Two-dimensional H in a trap and in an electric field of 0.1, odd in x: finding a lower bound with a short, complete proof

An electron moves in the xz plane at distance r from a nucleus of charge 1 fixed at the origin. A harmonic trap of frequency 0.15 is centred on the origin. An electric field of 0.1 is parallel to z. E is the lowest level that is odd in x. In atomic units
  H = −∇²/2 + V, with V = −1/r + z/10 + 9r²/800.
A large variational calculation gives a computed E, which guides the searches but is not used in the proofs. The task is to prove a lower bound without a basis set, and to find an upper bound.

The configurations are |z| ≤ r. The lowest state is unique and has no nodes beyond those that its symmetry forces, so it is χ times a function of r and z, where χ = x. As ∇²χ = 0, ∇²(χf) = χΔf, where Δf = ∇²f + 2∇χ·∇f/χ. Then
  |∇r|² = 1, |∇z|² = 1, ∇r·∇z = z/r, Δr = 3/r, Δz = 0.

The local energy of φ = χ exp(−S) is
  W = Hφ/φ = V + ΔS/2 − |∇S|²/2.
For any state ψ of this form, integration by parts gives ⟨ψ|H − W|ψ⟩ = ∫|∇ψ − ψ∇φ/φ|²/2 ≥ 0, so E ≥ inf W (Barta's inequality). Here S must be finite inside the region. It may have cusps, but no kink across a line, which would add a delta function to W. To be checked by hand, the proof must be short, so allow at most 15 terms in the numerator of W minus a constant, as one fraction in r and z. Limits are for ε → 0⁺. Proved bounds are rounded outwards.

A beam search adds simple terms to S one at a time, within that limit, with constants sized from the variational calculation. At each step it keeps up to three forms of S, judged by their gap to the computed E and the length of the numerator, and in all it tries about 40. The steps below retrace the start of the winning form, and show in hindsight that all but the last fall short of the final bound. Each new term is compared with others that are picked afterwards, from those that do clearly worse, or from the best few of those that are too long for the search.

Start with S = αr + βz, for which
  W = (3α − 2)/(2r) − α²/2 − β²/2 − αβz/r + z/10 + 9r²/800.
A search over simple configurations finds a few that bound inf W from above.
  At r = 1, z = 1 (along +z), W is W₁ = −α²/2 − αβ − β²/2 + 3α/2 − 711/800.
  At r = 6, z = −6 (along −z), W is W₂ = −α²/2 + αβ − β²/2 + α/4 − 217/600.
So inf W ≤ W₁/3 + 2W₂/3 = −α²/2 + αβ/3 − β²/2 + 2α/3 − 3869/7200 = −2069/7200 − (3α − β − 2)²/18 − (4β − 1)²/36. Whatever the coefficients, that is at most −0.287.

Some candidates for a term γf, with all the coefficients optimized (computed):
  f | terms in the numerator | best γ | inf W
  ln(5 + r − z) | 17 | 1.5 | −0.264
  ln(2 + r) | 10 | no gain (meaning under about 1% of what is left to gain)
  z/(5 + r²) | 24 | −1.0 | −0.261
  z² | 7 | −0.026 | −0.250
  r² − z² | 8 | 0.024 | −0.245
  z²/r | 9 | −0.072 | −0.254
  z³/r | 11 | 0.018 | −0.272
The winning form has f = r² − z², for which Δf = 6, so that S = αr + βz + γ(r² − z²).
The winning form has two more terms, rz and z², which raise inf W to about −0.225 (computed). But no short proof is found beyond this step, so stop here.
This step's optimum has α ≈ 0.709, β ≈ 0.272 and γ ≈ 0.0235. To leave room to round the coefficients, aim for E ≥ −0.25. No short proof of that is found, nor of E ≥ −0.26, so settle for E ≥ −0.272. The best bound proved along the way is E ≥ −0.228, with S = 67r/100 + 21z/80 + 7(r² − z²)/200 + 7rz/200 + 9z²/400, but its proof is not short enough to check by hand.

Round the coefficients to fractions one at a time, optimizing the rest again. Repeat with larger denominators, and keep the shortest proof found. With S = 4r/5 + 3z/10 + (r² − z²)/60,
  ∂S/∂r = 4/5 + r/30
  ∂S/∂z = 3/10 − z/30
  ΔS = 12/(5r) + 1/10
Multiply W + 0.272 by D = 36000r, which is positive, one part at a time:
  D(V + 0.272) = −36000 + 9792r + 3600rz + 405r³
  DΔS/2 = 43200 + 1800r
  D|∇S|²/2 = 20r(24 + r)² + 40z(24 + r)(9 − z) + 20r(9 − z)²
    = 13140r + 8640z + 960r² − 960z² + 20r³ − 20rz²
  N = D(W + 0.272) = 7200 − 1548r − 8640z − 960r² + 3600rz + 960z² + 385r³ + 20rz²
Put z = r − 2rv, with r ≥ 0 and 0 ≤ v ≤ 1. Then
  N = 7200 − 10188r + 3600r² + 17280rv + 405r³ − 11040r²v − 80r³v + 3840r²v² + 80r³v²
    Its terms come closest to cancelling near r = 4.7, v = 0.93, so try simple squares, including some that are small there, and choose among them by linear programming:
    = (293 + 2r)(7 − 5r + 4rv)²/2 + 70rv(9 − 2r)² + 190r(1 − v)(4v − r)² + 122r(5v − r)² + r(1 − v)²(3045v + 65r² + 12rv) + r(1 − v²)(5v + r² + 12rv) + 43/2 + 18r + 15r²/2 + 356rv + 2r³
In the final forms, every term is a product of squares and of factors that are nonnegative in the allowed ranges, so W ≥ −0.272 everywhere, and E ≥ −0.272.

For an upper bound, try ψ = χP exp(−S), with S = αr and P a polynomial. With the parameters optimized (computed), a constant polynomial gives −0.1276. Add up to three more terms, one at a time, for as long as each closes at least 5% of the gap to the computed E and leaves the working short.
For the first of them, eight candidates are tried. The best, and a few of those that do clearly worse, would give:
  r³: −0.1314
  r²: −0.1321
  z: −0.1795
Keep z.
The other seven are tried for the next term, and are listed in the same way:
  r²z: −0.1803
  z²: −0.1880
  rz²: −0.1836
Keep z².
The other six are tried for the next term, and are listed in the same way:
  r³: −0.1915
  rz: −0.1902
  r²: −0.1912
  r: −0.1887
Keep r³.

Take S = 3r/4 and P = 449 − 155z + 25z² − r³. By the variational principle E ≤ ⟨WP² + |∇P|²/2⟩/⟨P²⟩, where ⟨X⟩ is the mean of X with weight |χ|² exp(−2S). Here
  W = V + ΔS/2 − |∇S|²/2 = 1/(8r) − 9/32 + z/10 + 9r²/800
  P² = 201601 − 139190z + 46475z² − 898r³ − 7750z³ + 310r³z + 625z⁴ − 50r³z² + r⁶
  |∇P|²/2 = 24025/2 − 7750z + 465rz + 1250z² − 150rz² + 9r⁴/2
Averaged over directions with weight |χ|², z → 0, z² → r²/4, z³ → 0, z⁴ → r⁴/8 and z⁵ → 0. The radial integral has the weight r³, with r from 0 to ∞. Every integrand is then a polynomial times an exponential, and ∫rⁿ exp(−kr) = n!/kⁿ⁺¹.
With the exact means, ⟨P²⟩ ≈ 280160 and ⟨WP² + |∇P|²/2⟩ ≈ −53547, which proves E ≤ −0.1911.

Together, −0.272 ≤ E ≤ −0.1911, a window of 0.0809.